Delsarte–Yudin and Cohn–Woo three-point bounds for 19 axes on ℝP⁷ with the Yukawa repulsion exp(−4r)/r

N = 19 undirected axes in ℝ⁸ act as classical particles. Two at an angle θ have the distance r = sin θ. The energy E sums exp(−4r)/r over all 171 pairs, and E₀ is its minimum.

Bounds are rounded outwards (lower ones down, upper ones up). The percentages that pairs and triples leave or close come from the printed bounds.

Write exp(−4r)/r as f(t), with t = cos²θ. The zonal polynomials of ℝP⁷ are P₁ = (8t − 1)/7, P₂ = (40t² − 20t + 1)/21, P₃ = (896t³ − 840t² + 180t − 5)/231, P₄ = (3840t⁴ − 5376t³ + 2240t² − 280t + 5)/429, … By the addition theorem, each structure factor S_k = 1 + (2/19) Σ_pairs P_k(t) is a sum of squares. For h = Σ c_k P_k,
E = 180.5 c₀ − 9.5 h(1) + Σ_pairs (f − h) + 9.5 Σ_(k≥1) c_k S_k,
so E₀ ≥ 180.5 c₀ − 9.5 h(1) if h ≤ f and c₁, c₂, … ≥ 0.

Where should h touch f? The uniform moments are ⟨t^j⟩ = 1/8, 3/80, … If S₁ to S_m vanished, a particle's 18 partners would have Σ t^j = 19⟨t^j⟩ − 1 = 11/8, −23/80, … up to j = m. Rule m, the Gauss or Radau quadrature for these sums, puts w partners at each root t of a polynomial. As f's derivatives are nonnegative, its Hermite interpolant there is an h ≤ f. Each has c_k ≥ 0, and proves E₀ ≥ 9.5 Σ w f. The last column is the rule's own 1 + Σ w P_(m+1)(t), which no real configuration can make negative. All entries are calculated from the unrounded t and w.
m | polynomial | t (w) | f(t) | lower bound | S_(m+1)
1 | 144t − 11 | 0.076 (18) | 0.02227 | 3.8083 | 0.75
At m = 2, the rule has a root outside (0, 1). Rule 1 has S₃ = 1.3, S₄ = 0.77, S₅ = 1.1, S₆ = 0.95, S₇ = 1.0, and nothing negative up to k = 12, so by duality those degrees add nothing.

The tangent at t = 0.08 is, to 6 decimals,
h = 0.022483 + 0.059101(t − 0.08)
= 0.017755 + 0.059101t
= 0.025143 + 0.051713 P₁.
Here f − h = (t − 0.08)² f⁽²⁾(ξ)/2 ≥ 0, h(1) = 0.076856 and E₀ ≥ 3.808.

Rule 1 needs equiangular axes with Σ_z (x·z)(z·y) = (19/8) x·y. Among the 17 triangles on a pair, positive minus negative products of cosines would number (3/8)/√t = 1.3568, so 9.1784 would be positive, which isn't an integer. About one particle, each of its partners would see others at azimuthal cosines 0.217 (×9.178), −0.382 (×7.822), so (from the unrounded values) their structure factors on S⁶ would start 0, 0, 0.99, 0.68, 1.3, 1.37.

For three distinct particles x, y, z let u = x·y, v = x·z, p = y·z − uv and q = (1 − u²)(1 − v²). The zonal polynomials of the azimuths about x become Q₀ = 1, Q₁ = p, Q₂ = (7p² − q)/6, Q₃ = (3p³ − pq)/2, Q₄ = (33p⁴ − 18p²q + q²)/16, Q₅ = (143p⁵ − 110p³q + 15pq²)/48, … Averaged over triples, for i, j of the parity of k, M_k[i, j] = 17⟨u^i v^j Q_k⟩ + ⟨u^(i+j) (1 − u²)^k⟩ is positive semidefinite, by the same addition theorem, and the Gram determinant requires q ≥ p². A semidefinite program adds this up to total degree D, and interval arithmetic verifies its bound (D = 20 lost precision and is left out).
D | moments | nearest shells t (w) with w > 0.06, uncertified | lower bound | seconds
8 | 14 | 0.08 (18) | no gain | 0.2
12 | 33 | 0.08 (18) | no gain | 0.5
16 | 63 | 0.08 (18) | no gain | 1.5

The best of 1000 numerical descents has, numerically, 3 kinds of site (12 + 4 + 3). Its pairs lie at t = 0.01152 (×6), 0.01687 (×12), 0.05652 (×12), 0.06189 (×12), 0.06637 (×24), 0.07795 (×12), 0.08122 (×24), 0.09011 (×12), 0.09672 (×24), 0.09682 (×6), 0.09932 (×12), 0.10223 (×3), 0.10916 (×6), 0.12848 (×6), where f = 0.01885, 0.01911, 0.02115, 0.02144, 0.02170, 0.02236, 0.02256, 0.02309, 0.02350, 0.02351, 0.02366, 0.02385, 0.02429, 0.02559 (at the unrounded t). Its verified energy gives 3.8083 ≤ E₀ ≤ 3.8209. Random positions average 5.212, so the correlation energy (the amount that the upper bound saves) is 1.391. Pairs alone leave 0.91% of the correlation energy. Triples close 0% of that at D = 8, 0% at D = 12 and 0% at D = 16, leaving 0.91%.